Ground-space overlaps and the gap of a 4-state chain with a matrix-product ground state

On an infinite chain with the states |0⟩, |1⟩, |2⟩, |3⟩, Ω has amplitudes ⋯A(s₁)A(s₂)⋯, where
A(0) = [[1,−1], [−1,1]]
A(1) = [[0,1], [−2,1]]
A(2) = [[1,1], [1,0]]
A(3) = [[1,1], [1,2]]
In H = Σhᵢ, each h projects 2 adjacent sites on the kernel of their density matrix in Ω. Bound the bulk gap Δ.

All bounds are rounded outwards (lower ones down, upper ones up). Percentages come from the printed bounds.

The entries of A(s₁)A(s₂) give the 2-site states that occur in Ω:
(1,1): 2|00⟩ + 2|01⟩ − |10⟩ − 2|11⟩ + |12⟩ + |13⟩ − 2|21⟩ + 2|22⟩ + 2|23⟩ − 2|31⟩ + 2|32⟩ + 2|33⟩
(1,2): −2|00⟩ + |02⟩ − |03⟩ + |10⟩ + |11⟩ + 2|13⟩ + 2|21⟩ + |22⟩ + 3|23⟩ + 2|31⟩ + |32⟩ + 3|33⟩
(2,1): −2|00⟩ − 2|01⟩ − 3|10⟩ − 2|11⟩ − |12⟩ − |13⟩ + |20⟩ + |22⟩ + |23⟩ − |30⟩ − 4|31⟩ + 3|32⟩ + 3|33⟩
(2,2): 2|00⟩ − |02⟩ + |03⟩ + 3|10⟩ − |11⟩ − 2|12⟩ − |20⟩ + |21⟩ + |22⟩ + |23⟩ + |30⟩ + 3|31⟩ + |32⟩ + 5|33⟩
They span 4 of 16 dimensions. Products of length 1 span all 2×2 matrices and 2 sites have exactly 4 zero-energy states. So on any longer stretch those differ only by their end indices, and Ω is the infinite chain's only one.

Lower bounds. Let εₘ be the least nonzero level of m consecutive terms with open ends. Terms more than 1 apart commute, so their products are ≥ 0, and ‖h‖ ≤ 1. Squaring the block and adding its translates, as Knabe did, then gives Δ ≥ (mεₘ − 1)/(m − 1). Gosset and Mozgunov's weights j(m + 1 − j) on the terms give (25/21)(ε₄ − 1/5) at m = 4. A semidefinite program also finds a γ for which H² − γH splits into positive m-term pieces and positive distant products, so Δ ≥ γ.
m | largest matrix | εₘ ≥ | Knabe | Gosset–Mozgunov | unknowns in the program | γ | seconds
2 | 64 | 0.4721 | none | none | 78 | 0.204 | 0.05
3 | 256 | 0.3819 | 0.0728 | 0.113 | 1830 | 0.278 | 4
4 | 1024 | 0.3439 | 0.1252 | 0.171 | – | not run | 1

The transfer map E(X) = ΣA(s)XA(s)ᵀ is [[3,1,1,4], [1,3,1,2], [1,1,3,2], [7,−1,−1,6]] on X₁₁,X₁₂,X₂₁,X₂₂. From (x − 2)(x − 10)(x² − 3x − 2) = 0 its top eigenvalue is λ = 10, with left eigenvector L = diag(1, 1) and right R = [[14,9], [9,20]]. The next in modulus is 3.562, so the correlation length is 0.969.

Inner products of n-site ground states are entries of Eⁿ:
E²: [[39,3,3,40], [21,9,5,24], [21,5,9,24], [61,−3,−3,60]]
E³: [[403,11,11,408], [245,29,21,256], [245,21,29,256], [597,−11,−11,592]]
E⁴: [[4087,39,39,4104], [2577,97,81,2616], [2577,81,97,2616], [5913,−39,−39,5896]]
E⁵: [[41067,139,139,41128], [26221,333,301,26360], [26221,301,333,26360], [58933,−139,−139,58872]]
They fix δ = ‖G_XY G_YZ − G_XYZ‖, where G projects on the zero-energy states of adjacent stretches X, Y, Z. Following Fannes, Nachtergaele and Werner, cover the chain by blocks XY of m terms, s = |X| = |Z| sites apart. Each is at least εₘ(1 − G), and those projectors add up to an operator with gap at least 1 − 2δ. Averaging over the s placements gives Δ ≥ (s/m)εₘ(1 − 2δ):
2+1+2 sites: δ ≤ 0.5, no bound
2+2+2 sites: δ ≤ 0.181, Δ ≥ (2/3)·0.3819·0.638 ≥ 0.162
3+2+3 sites: δ ≤ 0.166, Δ ≥ (3/4)·0.3439·0.668 ≥ 0.172
Nachtergaele's martingale method instead sorts an excitation by the leftmost site Z at which it leaves the ground space. If YZ has n sites and m terms, X is infinite and δ√n < 1, then Δ ≥ εₘ(1 − δ√n)²/m:
∞+2+1 sites: δ ≤ 0.173, δ√3 ≤ 0.3, Δ ≥ 0.4721·0.7²/2 ≥ 0.115
∞+3+1 sites: δ ≤ 0.0646, δ√4 ≤ 0.13, Δ ≥ 0.3819·0.87²/3 ≥ 0.0963
∞+4+1 sites: δ ≤ 0.0235, δ√5 ≤ 0.053, Δ ≥ 0.3439·0.947²/4 ≥ 0.0771

One site has density matrix [[32,10,−11,11], [10,60,10,14], [−11,10,66,84], [11,14,84,182]]/340. A single mode Σₓe^(ikx)(Oₓ − ⟨O⟩)Ω is orthogonal to Ω, so Δ is at most its energy f/S, where f and S are the Fourier sums over all x of ⟨O₀†HOₓ⟩ and of the connected Cₓ = ⟨O₀†Oₓ⟩. Cₓ and S come from unrounded values. The 9 best distinct bounds from the |s⟩⟨t|, with k the best multiple of π/2 or π/3 for each O:
O | ⟨O⟩ | C₀, C₁, C₂ | f | k | S | Δ ≤
|0⟩⟨0| | 8/85 | 616/7225, 208/7225, 0.0118 | 0.09263 + 0.01213 cos k | 0 | 0.1794 | 0.584
|1⟩⟨0| | 1/34 | 539/5780, 29/5780, 0.00278 | 0.138 − 0.00248 cos k | 0 | 319/2890 | 1.23
|1⟩⟨1| | 3/17 | 42/289, 98/7225, 0.00462 | 0.213 − 0.0146 cos k | 0 | 54/289 | 1.07
|1⟩⟨2| | 1/34 | 0.193, −0.0182, 0.00187 | 0.240 − 0.0407 cos k | π | 953/4080 | 1.21
|1⟩⟨3| | 7/170 | 0.534, 0.0168, 0.00992 | 0.575 − 0.0440 cos k | 0 | 0.589 | 0.902
|2⟩⟨3| | 21/85 | 0.474, 0.0231, 0.00979 | 0.724 − 0.0560 cos k | 0 | 0.553 | 1.21
|3⟩⟨1| | 7/170 | 0.175, 0.0168, 0.00992 | 0.21210 + 0.0030237 cos k | 0 | 0.23005 | 0.936
|3⟩⟨2| | 21/85 | 0.133, 0.0231, 0.00979 | 0.1632 − 0.008460 cos k | 0 | 0.2119 | 0.731
|3⟩⟨3| | 91/170 | 0.249, 0.0782, 0.0194 | 0.3209 + 0.09914 cos k | 0 | 0.4667 | 0.901
Optimizing a plane wave of one tensor that replaces the A's on 1, 2, 3, 4 sites (12, 48, 192, 768 parameters, 3 s) gives Δ ≤ 0.294, 0.291, 0.291, 0.291 at k = 0.

So 0.278 ≤ Δ ≤ 0.291, a width of 4.5% of the upper bound. Overlapping blocks reach 59% of the upper bound, and the martingale method 40%.